³³S in the d5/2–s1/2–d3/2 shell model with a Gaussian force, spin 1/2

³³S is modelled as eight protons and nine neutrons outside an inert ¹⁶O core, in the finite basis of the orbits 0d5/2, 1s1/2 and 0d3/2 at ε = 0, 0.9 and 5.1 MeV. They interact only through the force v exp(−r₁₂²/(0.8 b)²), for oscillator orbitals of length b, with v = −48, −32, 16 and 80 MeV in triplet-even, singlet-even, triplet-odd and singlet-odd states. Bound E, the lowest of the 1,089 levels with spin I = 1/2.

Bounds are rounded outwards (lower ones down, upper ones up). Gaps come from the printed numbers, and each set of other percentages is rounded to sum to 100%, counting any unlisted rest.

Diagonal elements of the interaction V, in MeV:
d5/2–d5/2, J = 0…5: −1.64, 0.02, −0.29, −0.71, −0.10, −2.24
d5/2–s1/2, J = 2, 3: 0.20, −2.08 (T = 0) and −0.70, 0.34 (T = 1)
d5/2–d3/2, J = 1…4: −3.26, −1.78, −0.41, −2.24 (T = 0) and 0.58, 0.07, 0.25, −1.15 (T = 1)
s1/2–s1/2, J = 0, 1: −1.65, −2.47
s1/2–d3/2, J = 1, 2: −2.08, −0.56 (T = 0) and 0.34, −0.35 (T = 1)
d3/2–d3/2, J = 0…3: −0.90, −0.33, −0.14, −1.68
Between J = 0 pairs in d5/2, s1/2, d3/2, V ≈ [−1.64, −0.61, −1.81; −0.61, −1.65, −0.49; −1.81, −0.49, −0.90].

Average over all determinants of protons (d5/2)⁶ (s1/2)², neutrons (d5/2)⁶ (s1/2)² (d3/2)¹. Pair counts times means of the unrounded V, isospin 0 then 1, are 21·(−1.405) + 45·(−0.268) for d5/2–d5/2, 12·(−1.131) + 36·(−0.089) for d5/2–s1/2, 3·(−1.736) + 9·(−0.271) for d5/2–d3/2, 3·(−2.470) + 3·(−1.646) for s1/2–s1/2 and 1·(−1.131) + 3·(−0.089) for s1/2–d3/2. With Σε = 8.7, this centroid, taken without regard to spin, is −71.03.

H is the sum over 136 pairs of V + (ε₁ + ε₂)/16, whose lowest eigenvalues, with their (J, T), are at least −4.953 (1, 0), −3.242 (0, 1), −3.009 (3, 0) and −2.818 (2, 0). So E ≥ 136·(−4.953) ≥ −673.61. By Sasaki's bound one pair state holds at most (17 − 1)/2 = 8 pairs, so filling the multiplets gives E ≥ 24·(−4.953) + 24·(−3.242) + 56·(−3.009) + 32·(−2.818) ≥ −455.36.

Minimizing ⟨H⟩ over two-body density matrices that obey necessary conditions gives a lower bound. Coupled to good angular momentum, the matrix has 63 entries, with ⟨I²⟩ = 3/4 and ⟨T²⟩ ≥ 3/4. D, Q and G require ⟨O†O⟩ ≥ 0 for O = aa, a†a† and a†a, and T1 and T2 require ⟨O†O + OO†⟩ ≥ 0 for a†a†a† and a†a†a, in blocks labelled by the rank and isospin of O. Where a row's optimum clearly violates a block not yet imposed, one is named.
conditions | blocks, largest size | E ≥ | gap | violated eigenvalue | time
D | 10, 5 | −364.87 | 5653% | G(2, 0): −7.1 | 40 ms
DQ | 20, 5 | −104.43 | 625% | G(2, 0): −0.87 | 60 ms
DG | 22, 8 | −80.51 | 163% | Q(0, 1): −0.21 | 90 ms
DQG | 32, 8 | −78.84 | 131% | T2(3/2, 1/2): −0.12 | 0.1 s
+T1 | 45, 22 | −78.82 | 130% | T2(3/2, 1/2): −0.10 | 0.2 s
+T2 | 60, 66 | −77.19 | 99% | – | 1 s
From above, diagonalization (13,029 states, 11 s) gives −72.07. So −77.19 ≤ E ≤ −72.07 MeV, with the lower bound from the +T2 row, whose own certificate isn't printed. Gaps to that upper bound are shares of 5.18 MeV, the depth of V's lowest eigenvalue.

In the trial state, the DQG certificate's squares make up its gap of 6.77 MeV (G 69%, Q 31%). Of its 12 G blocks, these matter most. Listed, from unrounded values, are the lowest eigenvalue at the DQ optimum, the MeV lost if the block is dropped, its squares' value in the trial state, and the main transitions in its leading square.
block | eigenvalue | loss | value | transitions
(1, 1) | −0.28 | 3.7 | 1.86 | 47% d3/2→d5/2, 22% d5/2→d5/2, 16% s1/2→s1/2
(1, 0) | −0.76 | 3.0 | 0.31 | 61% d3/2→d5/2, 18% d5/2→d5/2, 9% s1/2→s1/2
(3, 0) | −0.59 | 1.1 | 0.73 | 47% d5/2→d5/2, 34% d3/2→d5/2, 15% d3/2→d3/2
(2, 0) | −0.87 | 0.92 | 1.08 | 47% d3/2→s1/2, 32% d3/2→d5/2, 6% s1/2→d3/2
(2, 1) | −0.32 | 0.80 | 0.54 | 29% d3/2→d5/2, 22% d3/2→s1/2, 21% s1/2→d5/2
(0, 1) | −0.51 | 0.095 | 0.12 | 97% d5/2→d5/2

The orbits' occupations (uncertified), and the number of pairs in the fullest J = 0 isotriplet:
optimum | d5/2 | s1/2 | d3/2 | pairs
DQ | 9.05 | 3.06 | 4.89 | 5.77
DQG | 10.52 | 3.50 | 2.98 | 3.13
+T1 | 10.46 | 3.50 | 3.04 | 3.16
+T2 | 10.79 | 3.67 | 2.54 | 3.09
diagonalization | 10.91 | 2.93 | 3.16 | 2.76

With ⟨H⟩ ≤ −72.07 added, the last rung proves that the lowest state has, on average, 8.51 to 12.00 nucleons in d5/2, 1.22 to 4.00 in s1/2 and 1.16 to 5.24 in d3/2.